Band bottom of a hexagonal array of quantum dots with space group P6₃/mmc

A particle in the infinite continuum has H = −∇²/(4π²) + V. The cell is spanned by two unit vectors 120° apart and a perpendicular one of length 0.8. With centres in fractional coordinates, V = −0.6 in balls of radius 0.25 centred at (1/3, 2/3, 3/4) and (2/3, 1/3, 1/4); and V = 0 elsewhere. Bound its least energy E₀.

Bounds are rounded outwards (lower ones down, upper ones up), and each term in a sum's upper bound is rounded up. Percentage widths come from the printed numbers.

The balls fill f = 2×(4π/3)×0.25³/(0.8×√3/2) ≈ 0.188937 of the cell. So ⟨V⟩ ≈ −0.113362, its variance is σ² ≈ 0.05517, and −0.6 ≤ E₀ ≤ −0.1133. Wave vectors are listed in the reciprocal basis, so exp(2πi G·r) is periodic for integers G = (h, j, l), and |G|² = (4/3)[h² + hj + j² + 1.171875l²]. The ground state is periodic, and every wave but the constant has kinetic energy t = |G|² ≥ 4/3. Temple's bound is ⟨V⟩ − σ²/(4/3 − 0.6 − ⟨V⟩) ≥ −0.1786. Capping all those t at 4/3 lowers H to 4/3 + V minus 4/3 times the projector on the constant. So E is a lower bound if 4/3 + V − E is positive, with harmonic mean at least 4/3. At E = −0.1678 that mean is 1/(0.188937/(4/3 − 0.4322) + 0.811063/(4/3 + 0.1678)) ≈ 1.33339.

The Fourier coefficients are V(G) = V f F S, where F = 3(sin x − x cos x)/x³ at x = 2π|G| × radius, and S is the mean of exp(−2πi G·r) over the centres. Let w sum |V(G)|² over a set of equivalent G, so that by Parseval the w total σ². Among the first shells, it vanishes for (0, 0, 1) and (1, 1, 1). Off the constant, H ≥ t − 0.6, so by the Schur complement any E below 11/15 with Σ w/(t − 0.6 − E) ≤ ⟨V⟩ − E is a lower bound. Try E = −0.1382, with F and w calculated from unrounded values:

G | count | t | x | F | S | w | w/(t − 0.4618) ≤
(1, 0, 0) | 6 | 4/3 | 1.81 | 0.707 | −0.5 | 0.009646 | 0.01107
(1, 0, 1) | 12 | 139/48 | 2.67 | 0.446 | 0.866 | 0.02296 | 0.00944
(1, 1, 0) | 6 | 4 | 3.14 | 0.304 | 1 | 0.007124 | 0.00202
(2, 0, 0) | 6 | 16/3 | 3.63 | 0.172 | −0.5 | 0.000572 | 0.00012
(0, 0, 2) | 2 | 6.25 | 3.93 | 0.103 | −1 | 0.000270 | 0.00005
(2, 0, 1) | 12 | 331/48 | 4.12 | 0.062 | −0.866 | 0.000447 | 0.00007

The remaining 0.01415, or 26% of σ², has t ≥ 91/12 and adds at most 0.00199. The total, 0.02476, is under ⟨V⟩ − E ≥ 0.02483, so E₀ ≥ −0.1382, which beats −0.1678.

In real space, cut out a ball of radius 0.351 around each dot, with a free (Neumann) wall, which can only lower the energy. These don't overlap, and H ≥ 0 between them. At E = −0.2319 the radial solution sin(qr)/r has q ≈ 3.812, no node, and u′/u ≈ −1.291 at r = 0.25. The outer solution, with decay rate 3.026 and no slope at the wall, has the lower value −1.292 there. Joined, they make a positive u with Hu ≥ Eu, so E₀ ≥ −0.2319, which is no better than −0.1382.

Now keep all waves below t = Λ, and write [g] for a function's matrix in them. Schur's bound subtracts ([V²] − [V]²)/(Λ − 0.6 − E) from [V]. Capping the kinetic energy at Λ replaces [V] by [1/(Λ + V − E)]⁻¹ − Λ + E, since a positive g is at least [1/g]⁻¹. Either way, E is a lower bound if t plus that matrix has no eigenvalue below E.

waves | Λ | Ritz (upper) | Schur | capped | width/(⟨V⟩ − E₀) | time
1 | 4/3 | −0.113 | −0.175 | −0.168 | 277% | 4 ms
21 | 4 | −0.1298 | −0.1378 | −0.1371 | 37% | 5 ms
47 | 6.90 | −0.1325 | −0.1352 | −0.1351 | 13% | 8 ms
149 | 14.1 | −0.13288 | −0.13390 | −0.13387 | 5.0% | 31 ms
393 | 26.9 | −0.13311 | −0.13349 | −0.13349 | 1.9% | 0.2 s
977 | 148/3 | −0.13320 | −0.13335 | −0.13335 | 0.76% | 2.6 s

So −0.13335 ≤ E₀ ≤ −0.13320. The table's percentages take ⟨V⟩ − E₀ as 0.019838. From 149 waves on, the width falls about as Λ^−1.5. The Ritz state has kinetic energy 0.022, and 26% of its weight in the balls, which fill 19%.

Second-order perturbation theory has Σw/t ≈ 0.00723 + 0.00793 + 0.00178 + 0.00011 + 0.00004 + 0.00006, plus at most 0.00187. Its energy, in [−0.1324, −0.1305], is provably too high.

At other strengths:

V scaled by | ⟨V⟩ | capped, one wave | E₀ from 393 waves
−1 | 0.1134 | 0.0816 | [0.09745, 0.09773]
0.25 | −0.0283 | −0.0312 | [−0.02950, −0.02947]
1 | −0.1134 | −0.1678 | [−0.13349, −0.13311]
4 | −0.4534 | −1.4763 | [−0.8714, −0.8639]